Temple's bound with a proved gap for a 2×6 ladder in the Hubbard model

The 12 sites have one orbital each, and the 16 bonds are 1–2–3–4–5–6, 7–8–9–10–11–12, 1–7, 2–8, 3–9, 4–10, 5–11 and 6–12. The Hamiltonian is H = −t Σ hᵢⱼ + U Σ nᵢ↑nᵢ↓, where hᵢⱼ = Σσ (c†ᵢσ cⱼσ + h.c.) hops along a bond. Here t = 1 and U = 2, so energies are in units of t.

With six electrons and total spin 0, this finite lattice model has 15,730 multiplets, with energies E₀ ≤ E₁ ≤ …. We bound E₀ from both sides, using only products of the Hamiltonian with vectors.

Bounds are rounded outwards: lower ones (including Temple's ρ) down, and upper ones (the mean energies) up. Differences and percentages come from the printed numbers.

Temple's inequality says that a state with mean energy m and variance σ² gives E₀ ≥ m − σ²/(ρ − m), provided that m < ρ ≤ E₁. It follows from ⟨(H − E₀)(H − ρ)⟩ ≥ 0. A Ritz value for E₁ is an upper bound, so it can't serve as ρ. But the repulsion is positive, so no level Eⱼ falls as U grows, and at U = 0 all are known. The one-electron levels are ±2.802, ±2.247, ±1.445, ±0.802, ±0.555 and ±0.247. Listing their occupations from the lowest up, the free singlets begin:

level | occupations | energy
E₀ | 222 | −12.988
E₁ | 2211 | −12.345
E₂ | 22101 | −12.098
E₃ | 221001 | −11.790
E₄ | 2202 | −11.702
E₅ | 2121 | −11.543
E₆ | 22011 | −11.455

The free E₁ gives ρ = −12.345, but at U = 2 the best trial state has m = −11.8403502, which is above it. So start from E₆ ≥ −11.455 and raise U in steps, with the start and the steps planned from the numerical low spectrum up to the final U. Eⱼ ≥ x means that at most j levels lie below x, so finding i of them in a window under x leaves at most j − i below the window, there and at all larger U. Residuals verify each value to 10⁻⁴ (0.6 s in all, without the planning).

U | known | eigenvalues found below that | conclusion
0.1 | E₆ ≥ −11.455 | −11.4619 | E₅ ≥ −11.462
0.3 | E₅ ≥ −11.462 | −11.4669, −11.5549 | E₃ ≥ −11.555
0.65 | E₃ ≥ −11.555 | −11.5871 | E₂ ≥ −11.588
1.05 | E₂ ≥ −11.588 | −11.5923 | E₁ ≥ −11.593

So ρ = −11.593 is valid at U = 2, whereas such a chain from E₄ or E₅ is estimated to end near −11.75 or −11.72. The trial states are Lanczos vectors grown from the free ground singlet, which has Σ⟨nᵢ↑nᵢ↓⟩ = 12×0.0625 = 0.7500, and so m ≈ −12.988 + 2×0.7500. The tridiagonal matrix begins with −11.49, −4.77, −2.47, 0.64, 0.90 on its diagonal and 1.44, 2.82, 4.70, 5.38 beside it. Lehmann's bound is Temple's for the vector of the same Krylov space that makes it highest. Widths are shares of the 0.353 that m gains in all.

Lanczos steps | m ≥ E₀ | σ² | ρ − m | Temple | width | Lehmann | width
0 | −11.487 | 2.09 | −0.106 | no bound | – | no bound | –
1 | −11.785 | 0.323 | 0.192 | −13.47 | 477% | −13.29 | 426%
2 | −11.824 | 0.102 | 0.231 | −12.27 | 126% | −12.16 | 95%
3 | −11.834 | 0.0305 | 0.241 | −11.97 | 39% | −11.924 | 25%
4 | −11.837 | 0.0152 | 0.244 | −11.900 | 18% | −11.874 | 10%
6 | −11.8398 | 0.00320 | 0.2468 | −11.853 | 3.7% | −11.8467 | 2.0%
8 | −11.84028 | 0.000438 | 0.24728 | −11.8421 | 0.52% | −11.8414 | 0.32%
10 | −11.84034 | 0.000061 | 0.24734 | −11.84059 | 0.071% | −11.84049 | 0.042%
12 | −11.8403502 | 0.0000136 | 0.2473502 | −11.840406 | 0.016% | −11.840380 | 0.0084%

Taking E₀ ≈ −11.8403502, after two steps the upper bound is off by 0.016 and Temple's by 0.43. The inequality allows the admixed states to sit at ρ, 0.247 above E₀, while their typical excitation energy σ²/(m − E₀) is 0.102/0.016 ≈ 6.4. The numerical E₁ ≈ −11.074 in place of ρ would narrow Temple's last bracket by a factor of 3.10. Temple's last bound is −11.840406, and Lehmann's best gives −11.840380 ≤ E₀ ≤ −11.8403502. This singlet is nondegenerate, with the next at least 0.2473502 higher.